Boundary terms in a cluster bound for the Hubbard model on a chain with triangles and five sites per cell at n = 1

Spin-½ electrons move on an infinite one-dimensional lattice with sites A, B, C, D and E in each cell. Each cell's bonds, with the far end's cell offset in brackets, are of four types:
  α: A–C, C–A(1)
  β: B–E, D–E
  γ: C–E
  δ: C–C(1)
Coordination numbers are 2 for A, 1 for B and D, 5 for C, and 3 for E.

  H = −Σ_bonds t T_ij + Σ_sites U d_i,

with T_ij = Σ_σ (c†_iσ c_jσ + h.c.), n_i = n_i↑ + n_i↓ and d_i = n_i↑ n_i↓. Here t = 1 and U = 8. There is n = 1 electron per site, and e is the ground-state energy per site.

Take the cluster B0 C0 D0 E0 A1 C1, with sites numbered 1 to 6 in that order. Sites are named by position, so B1 is site B of cell 1. Which equalities between the means of equivalent operators raise its lower bound on e most, starting from equal weights?

Bounds are rounded outwards (lower ones down, upper ones up). Gaps and percentages come from the printed numbers.

Averaging a ground state over the lattice's symmetries keeps its energy and gives equivalent terms equal means. The equivalent sites are B ~ D. So if a cluster operator h has the same total coefficient, for each type of term, as one cell of H − μ Σ n_i, then 5e − 5μ = ⟨h⟩, which is at least the lowest level λ of h over all sectors of particle number and Sᶻ. Each bound has its own best μ, and a cluster's means refer to a mixture of the lowest states of h with the right density. The cluster has the bonds α 25 56, β 14 34, γ 24, δ 26. Equal weights give
  h = −(T_14 + T_24 + T_25 + T_26 + T_34 + T_56) + 8(d_1 + d_3 + d_4 + d_5) + 4(d_2 + d_6) − μ[(n_1 + n_3 + n_4 + n_5) + 0.5(n_2 + n_6)],
and e ≥ −0.4155 at μ ≈ 2.93. The largest sector has 400 states. Some of the means that should agree are (uncertified)
  d_2 0.096, d_6 0.062;
  T_25 0.094, T_56 0.785;
  n_2 1.030, n_6 0.960.

Upper bounds come from trial states. Uncorrelated sites, filled at random so as to minimize just the on-site terms, have energy 0. A Hartree–Fock state (local spins up to 0.48, a net spin of 0.02 per site) gives e ≤ −0.2567. Matrix-product states of bond dimension 16, 40 and 100 give e ≤ −0.3180, −0.3225 and −0.3230. A gap is the distance from a lower bound to −0.3230, relative to the energy 0.3230 gained over the uncorrelated sites.

If operators F and G are equivalent in the lattice, a multiple of F − G may be added to h, and the best one forces ⟨F⟩ = ⟨G⟩. Below, operators are averaged over the permutations generated by (1 3). We write S_i for the spin at i, X_ij = Σ_σ (c†_iσ c_jσ + h.c.) n_i,−σ, Y_ij = Σ_σ (c†_iσ c_jσ + h.c.)(n_i,−σ − n_j,−σ)² and S_ij = ½ c†_i σ c_j + h.c. (σ being the Pauli matrices). For the five types of operator whose means disagree most, among simple ones on up to three orbitals, imposing just the most violated relation gives
  n_2 T_56 − n_6 T_25, with mean 0.846: e ≥ −0.4124;
  T_56 − T_25, with mean 0.691: e ≥ −0.4124;
  Y_56 − Y_25, with mean 0.689: e ≥ −0.4124;
  n_6 S_2·S_5 − n_2 S_5·S_6, with mean 0.556: e ≥ −0.4124;
  S_2·S_5 − S_5·S_6, with mean 0.553: e ≥ −0.4124.
Each step below makes such trials and keeps the best, reoptimizing all coefficients. An arrow is a translation, and ~ another symmetry.
step | F | G | their sites | ⟨F⟩, ⟨G⟩ before | both after | lower bound | its rise as a share of the starting gap
1 | Y_56 | Y_25 | A1 C1 ~ C0 A1 | 0.730, 0.041 | 0.309 | −0.4124 | 3.4%
2 | n_6 d_2 | n_2 d_6 | C1 C0 ~ C0 C1 | 0.031, 0.012 | 0.020 | −0.4088 | 3.9%
3 | X_65 | X_25 | C1 A1 ~ C0 A1 | 0.214, 0.167 | 0.179 | −0.4078 | 1.1%
4 | T_25 | T_56 | C0 A1 ~ A1 C1 | 0.366, 0.350 | 0.345 | −0.4073 | 0.5%
5 | n_6 | n_2 | C1 → C0 | 0.993, 0.973 | 0.982 | −0.4070 | 0.3%
6 | X_26 | X_62 | C0 C1 ~ C1 C0 | 0.625, 0.613 | 0.617 | −0.4068 | 0.2%
7 | n_2 T_56 | n_6 T_25 | C0 A1 C1 ~ C1 C0 A1 | 0.255, 0.242 | 0.249 | −0.4063 | 0.5%
8 | S_6·S_25 | S_2·S_56 | C1 C0 A1 ~ C0 A1 C1 | −0.086, −0.094 | −0.087 | −0.4060 | 0.3%
9 | S_5·S_6 | S_2·S_5 | A1 C1 ~ C0 A1 | −0.030, −0.051 | −0.037 | −0.4059 | 0.1%
10 | n_6 S_2·S_5 | n_2 S_5·S_6 | C1 C0 A1 ~ C0 A1 C1 | −0.029, −0.033 | −0.033 | −0.4056 | 0.3%
11 | X_56 | X_52 | A1 C1 ~ A1 C0 | 0.262, 0.258 | 0.260 | −0.4055 | 0.1%

At step 4 the largest mismatch, 0.030 between S_5·S_6 and S_2·S_5, would have gained 0.0002, against 0.0005 for the one kept. Steps 1, 2, 3, 6, 7, 8, 9, 10 and 11 bring in operators that h did not contain. Rounded to three decimals, the final certificate, at μ = 3.167, adds to h
  0.021(Y_56 − Y_25) + 3.587(n_6 d_2 − n_2 d_6) + 0.189(X_65 − X_25) + 0.294(T_25 − T_56) + 1.379(n_6 − n_2) + 0.594(X_26 − X_62) + 0.304(n_2 T_56 − n_6 T_25) + 0.213(S_6·S_25 − S_2·S_56) + 0.768(S_5·S_6 − S_2·S_5) + 0.656(n_6 S_2·S_5 − n_2 S_5·S_6) + 0.186(X_56 − X_52).
With 0, 1, 2, … electrons the lowest levels are about 0.00, −5.04, −9.43, −12.90, −15.81, −17.862, −17.862, −17.862, −14.29, −9.84, −4.77, 1.39, 8.33. The proved minimum gives e ≥ [−17.8624 + 3.167 × 5]/5 ≥ −0.4055.

Optimizing the weights of H's terms imposes 3 relations and gives −0.4080. Whole families, with P_ij = c†_i↑ c†_i↓ c_j↓ c_j↑ + h.c. and R_kij = c†_k↑ c†_k↓ (c_i↓ c_j↑ + c_j↓ c_i↑) + h.c., add to that:
family | more relations | lower bound | share of that gap closed
+ n_i d_j | 3 | −0.4061 | 2.2%
+ X_ij | 3 | −0.4071 | 1.1%
+ S_k·S_ij | 1 | −0.4072 | 0.9%
+ n_i n_j | 1 | −0.4073 | 0.8%
+ n_k T_ij | 1 | −0.4077 | 0.4%
+ Y_ij | 1 | −0.4078 | 0.2%
+ d_k S_i·S_j | 1 | −0.4078 | 0.2%
+ d_i d_j | 1 | −0.4078 | 0.2%
+ R_kij | 1 | −0.4078 | 0.2%
+ S_i·S_j | 1 | −0.4079 | 0.1%
+ n_k S_i·S_j | 1 | −0.4079 | 0.1%
+ the families on up to two orbitals together | 11 | −0.4057 | 2.7%
+ the families on up to three orbitals together | 17 | −0.4046 | 4.0%
The first eight families' largest mismatches at the optimized weights are n_6 d_2 0.019 against n_2 d_6 0.012; X_62 0.629 against X_26 0.594; S_6·S_25 −0.073 against S_2·S_56 −0.109; n_2 n_5 0.982 against n_5 n_6 0.975; n_2 T_56 0.259 against n_6 T_25 0.246; Y_56 0.295 against Y_25 0.282; d_6 S_2·S_5 0.0004 against d_2 S_5·S_6 −0.001; d_2 d_5 0.0003 against d_5 d_6 0.00001.
The families P_ij and d_k T_ij, with two relations in all, gain next to nothing alone and have no row. The last row took 0.6 s from a warm start, and the eleven chosen relations reach 92% of its gain over their starting point.

The gap 0.0816 of the best bound splits among the terms of H by the difference of their uncertified means:
term | coefficient per site | mean in the bound | in the best trial state | part of the gap
d_i on A | 1.6 | 0.03846 | 0.03347 | −0.008
d_i on C | 1.6 | 0.08125 | 0.06158 | −0.031
T_ij on α bonds | −0.4 | 0.33880 | 0.55818 | −0.088
T_ij on β bonds | −0.4 | 0.64685 | 0.63749 | 0.004
T_ij on δ bonds | −0.2 | 1.28608 | 0.25918 | 0.205
Three smaller terms, not listed, make up −0.0005.

Result: −0.4046 ≤ e ≤ −0.3230, a gap of 25%. The lower bound comes from adding the families on up to three orbitals together, by a separate certificate that is not shown. The best mean-field energy found, −0.2567, is too high by 0.0663 to 0.1479.